Moment hierarchy for the spin-1 Heisenberg model on a bond-depleted body-centred cubic lattice, J = (1, 1, 1)

Spins 1 sit on an infinite body-centred cubic lattice with 1/4 of its bonds removed. Its 3D cell has two sites (A1, A2), and A2(1,0,−1) is A2 shifted by (1,0,−1) cells. Each cell's six bonds form three symmetry classes:
class 1, J₁ = 1: A1–A2, A1–A2(1,0,−1) (making chains)
class 2, J₂ = 1: A1–A2(0,−1,0), A1–A2(1,−1,−1) (making chains)
class 3, J₃ = 1: A1–A2(1,0,0), A1–A2(0,0,−1) (making chains)
H = Σ J Sᵢ·Sⱼ counts each bond once, with ħ = 1. Bound the ground-state energy per site, e.

Bounds and proved ranges are rounded outwards (lower ends down, upper ends up), and a tiny safety margin can shift even round values. Gaps and percentages come from the printed numbers.

Let c₁, c₂, c₃ be the means of ⟨S·S⟩ over each class. Then e = c₁ + c₂ + c₃. Squares give a first bound. Their four-spin terms cancel by S×S = iS, and an unbonded pair is given its extreme S·S.
Let S be A1's spin, and L₁ the sum over A2, A2(1,0,−1), L₂ the sum over A2(0,−1,0), A2(1,−1,−1) and L₃ the sum over A2(1,0,0), A2(0,0,−1). For U = −7S − L₁ − L₂ − L₃ + iS×(L₁ + L₂ + L₃) and V = 7 + S·(L₁ + L₂ + L₃),
  0 ≤ U†·U + V² = 147 + 39S·L₁ + 39S·L₂ + 39S·L₃ + 3L₁² + 6L₁·L₂ + 6L₁·L₃ + 3L₂² + 6L₂·L₃ + 3L₃².
On average S·L₁ = 2c₁, S·L₂ = 2c₂, S·L₃ = 2c₃, L₁² ≤ 6, L₁·L₂ ≤ 4, L₁·L₃ ≤ 4, L₂² ≤ 6, L₂·L₃ ≤ 4 and L₃² ≤ 6, so 78c₁ + 78c₂ + 78c₃ ≥ −273.
Multiplying by 1/78 gives e ≥ −3.5000.

Any state bounds e from above. These repeat a unit along the given cell vectors, perhaps with commuting or disjoint gates on top, so that interval arithmetic can evaluate them on the infinite lattice.
optimized unit | repeated by | e ≤
two unentangled spins | (1,0,0) (0,1,0) (0,0,1) | −3 + 10⁻⁶
two spins with 6 commuting gates exp(−iθSᶻSᶻ), one a bond, in local axes | (1,0,0) (0,1,0) (0,0,1) | −3.2601
one 10-site cluster | (1,1,−1) (1,−1,0) (0,1,2) | −3.1302
one 10-site cluster joined by two 3-site and two 2-site gates | (2,0,−1) (1,−1,1) (0,1,1) | −3.1893

The matrix ⟨P†Q⟩ over any list of operators is positive semidefinite in every state. A ground state averaged over symmetries keeps its energy, so entries can be equated under translations and 8 point operations, and many vanish or coincide by spin symmetries and time reversal. Optimizing over the remaining entries, or moments, is a semidefinite program, whose dual certificate is verified in interval arithmetic. The list is centred on A1, with 1 included, and reach is the sum of an operator's sites' distances from the centre, in bonds. For example, with A1, A2, A2(0,−1,0) as sites 0 to 2, the matrix's real part, summed over components, includes
P \ Q | S₀ | S₁ | S₂ | iS₀×S₁ | iS₀×S₂
S₀ | 2 | c₁ | c₂ | −c₁ | −c₂
S₁ | c₁ | 2 | ⟨S₁·S₂⟩ | c₁ | 0
S₂ | c₂ | ⟨S₁·S₂⟩ | 2 | 0 | c₂
iS₀×S₁ | −c₁ | c₁ | 0 | 4 − c₁ − ⟨(S₀·S₁)²⟩ | 2⟨S₁·S₂⟩ − Re⟨(S₀·S₁)(S₀·S₂)⟩
iS₀×S₂ | −c₂ | 0 | c₂ | 2⟨S₁·S₂⟩ − Re⟨(S₀·S₁)(S₀·S₂)⟩ | 4 − c₂ − ⟨(S₀·S₂)²⟩

rung | operators added (how many) | moments | e ≥ | relative gap to −3.2601 | uncertified c₁, c₂, c₃ | seconds
1 | Sᵢ to reach 1 (7) | 9 | −6.0001 | 84% | −2.00, −2.00, −2.00 | <0.1
2 | Sᵢ to reach 2 (29) | 43 | −6.0001 | 84% | −2.00, −2.00, −2.00 | <0.1
3 | Sᵢ·Sⱼ on bonds to reach 3 (36) | 154 | −6.0001 | 84% | −2.00, −2.00, −2.00 | <0.1
4 | Sᵢ×Sⱼ on bonds to reach 3 (36) | 352 | −3.4906 | 7.1% | −1.17, −1.16, −1.16 | <0.1
5 | rank-2 SᵢSⱼ on bonds to reach 3 (36) | 352 | −3.4855 | 6.9% | −1.16, −1.16, −1.16 | 0.1
6 | products of spins two steps apart to reach 2 (111) | 1233 | −3.3537 | 2.9% | −1.12, −1.11, −1.11 | 1
7 | three-spin products to reach 2 (60) | 1326 | −3.3501 | 2.8% | −1.12, −1.11, −1.11 | 1
8 | Sᵢ to reach 4 (163); Sᵢ×Sⱼ on bonds to reach 5 (138) | 4443 | −3.3274 | 2.1% | −1.11, −1.11, −1.11 | 32
Rank 2 is the symmetric traceless part of the tensor product, and pairs two steps apart get all three products. Three-spin products live on connected triples, as Sᵢ(Sⱼ·Sₖ) and Sᵢ·(Sⱼ×Sₖ). The levels of a two-arm star require 2c₁ ≥ −3, but rungs 1, 2 and 3 have −4.00, −4.00 and −4.00. Rung 4 has −2.34.

Starting from rung 7's −3.3501, each group of operators is either dropped or extended by one shell, and the extensions' gains were used to choose rung 8:
operators | e ≥ if dropped | next reach (how many) | moments | e ≥ if extended
Sᵢ | −3.5106 | 3 (77) | 1641 | −3.3392
Sᵢ·Sⱼ on bonds | −3.3701 | 5 (138) | 2139 | −3.3496
Sᵢ×Sⱼ on bonds | −3.4353 | 5 (138) | 2935 | −3.3424
rank-2 SᵢSⱼ on bonds | −3.3501 | not run | – | –
products of spins two steps apart | −3.4221 | not run | – | –
three-spin products | −3.3537 | 3 (180) | 2520 | −3.3425
Dropping Sᵢ costs most, 0.1605 or 178% of that rung's gap. Of the extensions that were run, that of Sᵢ gains most, 0.0109 or 12% of that rung's gap.

Rung 8 raises the −3.5000 worked out above to −3.3274, with a separate certificate that isn't printed. So −3.3274 ≤ e ≤ −3.2601, which is 0.2601 to 0.3274 below the unentangled state's −3. Quantum Monte Carlo on 1024 sites at temperature 1/20 gives an uncertified −3.2944 ± 0.0006, 49% of the way from the lower bound to the upper. Minimizing and maximizing a mean under rung 7 and e ≤ −3.2601 bounds it too.
symmetry-averaged mean | rung 8, uncertified | best trial state | proved range
c₁ | −1.115 | −1.087 | −1.265 to −0.922
c₂ | −1.106 | −1.087 | −1.259 to −0.904
c₃ | −1.106 | −1.087 | −1.261 to −0.904
S·S on A1–A1(1,0,0) (2 steps) | 0.935 | not run | 0.767 to 0.998
S·S on A1–A1(0,1,0) (2 steps) | 0.934 | not run | ≥ 0.732
S·S on A1–A2(1,−1,0) (3 steps) | −0.928 | not run | −1.161 to −0.623
S·S on A1–A2(−1,0,0) (3 steps) | −0.921 | not run | not run
S·S on A1–A1(1,1,1) (4 steps) | 0.909 | not run | not run

At other values of J₂, rung 7 and a state with commuting gates, its repeating unit and angles chosen afresh for each row, give these bounds, beside the rung's uncertified means:
J₂ | e ≥ | e ≤ | relative gap | c₁ | c₂ | c₃ | S·S on A1–A1(1,0,0)
0.25 | −2.5820 | −2.4922 | 3.6% | −1.18 | −0.89 | −1.18 | 0.94
0.5 | −2.8196 | −2.7360 | 3.1% | −1.16 | −1.00 | −1.16 | 0.95
0.75 | −3.0777 | −2.9928 | 2.8% | −1.14 | −1.06 | −1.14 | 0.95
1.25 | −3.6332 | −3.5356 | 2.8% | −1.10 | −1.15 | −1.09 | 0.93
1.5 | −3.9247 | −3.8177 | 2.8% | −1.08 | −1.18 | −1.07 | 0.92
2 | −4.5269 | −4.3970 | 3.0% | −1.05 | −1.23 | −1.03 | 0.90